Making a bootstrap see the offset charge of a Cooper-pair box with Josephson energy −2 cos φ + cos 2φ

An island has H = 4(n − g)² + V in units of e²/2C, with V = −2 cos φ + cos 2φ and offset charge g = 0.25. The phase has period 2π, and n = −i d/dφ counts Cooper pairs, with no cut-off. Bound the ground energy E₀.

Bounds, including those on the charging energy, ε and the shift, are rounded outwards (lower ones down, upper ones up). Gaps and percentages come from the printed numbers.

The charging energy is 4n² − 2n + 0.25. With u = exp(iφ), n − g has the same commutators as n, so squares alone can't prove more than the ground energy at g = 0. But charges are integers, which makes P = n(n − 1) nonnegative.

Subtracting
  1.3n(n − 1)
leaves the charging energy 2.7n² − 0.7n + 0.25, which is at least 0.2046 for all real n. Its offset can only raise the energy, so E₀ ≥ 0.2046 + min ε, where ε is the local energy of any exp F under 2.7n² + V. Take
  F = 0.45 cos φ − 0.08 cos 2φ
  ∂F = −0.45 sin φ + 0.16 sin 2φ
  ε = −0.307935 − 0.5906 cos φ + 0.409375 cos 2φ − 0.1944 cos 3φ + 0.03456 cos 4φ
A sum of squares proves ε ≥ −0.69, so E₀ ≥ −0.4854. On the charge states −2, −1, 0, 1,
  H = [20.25, −1, 0.5, 0; −1, 6.25, −1, 0.5; 0.5, −1, 0.25, −1; 0, 0.5, −1, 2.25],
and the vector (−0.02, 0.12, 1, 0.37) gives E₀ ≤ −0.2558.

Level L imposes ⟨O†O⟩ ≥ 0 on products of up to L of V's exponentials, or up to L − 1 and one charge, and ⟨O†PO⟩ ≥ 0 on products of up to L − 1. The duals are checked exactly. The gap is the distance to the best upper bound, relative to the shift E₀(g) − E₀(0) ≈ 0.160.

L | free moments | lower bound without P | with P | gap | seconds
1 | 8 | −0.55 | −0.47 | 1.3 | 0.02
2 | 20 | −0.4195 | −0.2621 | 0.024 | 0.03
3 | 32 | −0.418278 | −0.258348 | 1.3×10⁻⁴ | 0.06
4 | 44 | −0.41827239 | −0.25832789 | 3.8×10⁻⁷ | 0.1

A trial state with |n| ≤ 30 gives E₀ ≤ −0.25832783. At g = 0, the last bound without P and a similar trial state put E₀(0) in [−0.41827239, −0.41827237], so the shift lies in [0.15994448, 0.15994456]. At level 2 the heaviest term with P is about 1.7 O†PO, with O ≈ 1 − 0.1u⁻¹, rounded to tenths and without any smaller terms.

kept at level 2 (selected cases) | lower bound | part of the full gain
no P | −0.4195 | 0%
only ⟨P⟩ ≥ 0 | −0.3432 | 48.5%
everything | −0.2621 | 100%

The last optimum without P has ⟨n⟩ = g and ⟨n(n − 1)⟩ = −0.11, which no integer charge allows.

As the offset varies:

g | E₀, from level 2 and a trial state
0.1 | [−0.3930, −0.3907]
0.2 | [−0.3156, −0.3123]
0.3 | [−0.2028, −0.1987]
0.4 | [−0.0877, −0.0861]
0.5 | [−0.03611, −0.03564]